Barta bounds for the 1sσ level of FBe¹²⁺ at R = 0.25

An electron in ℝ³ has H = −½Δ − 9/r_A − 4/r_B in atomic units, with A and B fixed 0.25 apart. With ξ = (r_A+r_B)/0.25 and η = (r_B−r_A)/0.25, 1sσ is f(ξ)g(η), where f has no node and g has no node. We enclose its energy E without any integral.

Bounds are rounded outwards (lower ones down, upper ones up). Gaps come from the printed bounds.

The atomic ψ = exp(−9r_A) has Hψ/ψ = −81/2 − 4/r_B, which has no floor. With both cusps, exp(−9r_A − 4r_B) has Hψ/ψ = −97/2 − 36cos θ, where AB subtends θ at the electron, so −169/2 ≤ E ≤ −25/2.

For E = −32p², 2r_Ar_B(H−E) acts on fg as the sum of
X = −(ξ²−1)∂² − 2ξ∂ + p²(ξ²−1) − 3.25ξ and Y = −(1−η²)∂² + 2η∂ + p²(1−η²) − 1.25η.
X's lowest eigenvalue α and Y's lowest β grow with p and cancel at 1sσ, so α + β ≥ 0 at some p proves E ≥ −32p². By Barta's inequality they lie within the ranges of Xf/f and Yg/g for positive trial functions.

From below, take p = 1.338, t = (ξ−1)/(ξ+1) in [0,1), and f = (ξ+1)^(0.215) e^(−1.338ξ)h(t). Then Xf/f has the term (2.676×1.215 − 3.25)ξ ≥ 0.00134, and the rest is −0.7903 − 0.0462t − [t(1−t)²h″ + (1 − 6.922t + 0.57t²)h′]/h. Put h = exp(∫v dt) with v = 0.007. That makes the rest
−0.7973 + 0.0022t − 0.0039t² − (5×10⁻⁵)t³,
whose turning and end values are −0.7973 at t = 0, −0.7970 at 0.28 and −0.7991 at 1. Adding the ξ term's 0.00134, α ≥ −0.798.
Put g = exp(∫v dη) with v = 0.758 + 0.4η − 0.133η². Then Yg/g = 1.7902 − 1.25η − 1.7902η² − (1−η²)(0.9746 + 0.3404η − 0.0416η² − 0.1064η³ + 0.0177η⁴) + 2η(0.758 + 0.4η − 0.133η²)
= 0.8157 − 0.0744η + 0.0259η² + 0.1808η³ − 0.0593η⁴ − 0.1064η⁵ + 0.0177η⁶,
whose turning and end values are 0.8000 at η = −1, 0.8378 at −0.42, 0.7990 at 0.38, 0.8109 at 0.82 and 0.8000 at 1. So β ≥ 0.799, α + β ≥ 0.001, and E ≥ −32(1.338)² ≥ −57.29. Here and below, coefficients are shown rounded, but each step and value uses the exact ones.

From above, take p = 1.332, and f = (ξ+1)^(0.219) e^(−1.332ξ)h(t). Then Xf/f has the term (2.664×1.219 − 3.25)ξ ≤ −0.002584, and the rest is −0.8024 − 0.0480t − [t(1−t)²h″ + (1 − 6.89t + 0.562t²)h′]/h. Put h = exp(∫v dt) with v = 0.007. That makes the rest
−0.8094 + 0.0002t − 0.0038t² − (5×10⁻⁵)t³,
whose turning and end values are −0.8094 at t = 0, −0.8094 at 0.03 and −0.8131 at 1. Adding the ξ term's −0.002584, α ≤ −0.811.
Put g = exp(∫v dη) with v = 0.771 + 0.378η − 0.128η². Then Yg/g = 1.7742 − 1.25η − 1.7742η² − (1−η²)(0.9724 + 0.3269η − 0.0545η² − 0.0968η³ + 0.0164η⁴) + 2η(0.771 + 0.378η − 0.128η²)
= 0.8018 − 0.0349η + 0.0087η² + 0.1676η³ − 0.0709η⁴ − 0.0968η⁵ + 0.0164η⁶,
whose turning and end values are 0.7200 at η = −1, 0.8083 at −0.27, 0.7958 at 0.28, 0.8090 at 0.78 and 0.7920 at 1. So β ≤ 0.809, α + β ≤ −0.002, and E ≤ −32(1.332)² ≤ −56.77.

At p = 1.338, α's floor −0.798 becomes −0.836 without the coefficient 0.007. At p = 1.338, β's floor 0.799 becomes −0.72 without the coefficient 0.758, 0.00 without the coefficient 0.4 and 0.53 without the coefficient −0.133. Without (ξ+1)^(0.215), Xf/f would fall like −0.574ξ and give no bound.

Tuning p and the polynomials in the two exponents, of the listed degrees in t and η, gives these bounds on E. It starts from a fit to the finite-difference results below. The slack is how far the floors lie under α and β at the true p.
degrees | lower | upper | gap/(−E) | slack under α, β | time
0, 0 | −150 | −38 | 196% | 0.04, 2 | 4 ms
0, 1 | −84.6 | −54.2 | 53% | 0.04, 0.8 | 30 ms
1, 2 | −59.3 | −56.0 | 5.8% | 0.0005, 0.1 | 90 ms
1, 3 | −57.22 | −56.85 | 0.65% | 0.0005, 0.01 | 80 ms
2, 4 | −57.053 | −56.971 | 0.14% | 9×10⁻⁶, 0.002 | 90 ms
3, 6 | −57.0194 | −57.0158 | 0.0063% | <10⁻⁶, 0.0001 | 90 ms
4, 8 | −57.01767 | −57.01724 | 0.00075% | <10⁻⁶, 1×10⁻⁵ | 0.1 s

Finite differences, uncertified, give E ≈ −57.0175 and α = −β ≈ −0.8047. At degree 3, the best Yg/g touches its floor at −1.00 (weight 0.06), 0.38 (weight 0.64) and 1.00 (weight 0.30), the weights being the Lagrange multipliers of the search for the highest floor. As a distribution these have ⟨η⟩ = 0.48 and ⟨η²⟩ = 0.45, against the true 0.47 and 0.45.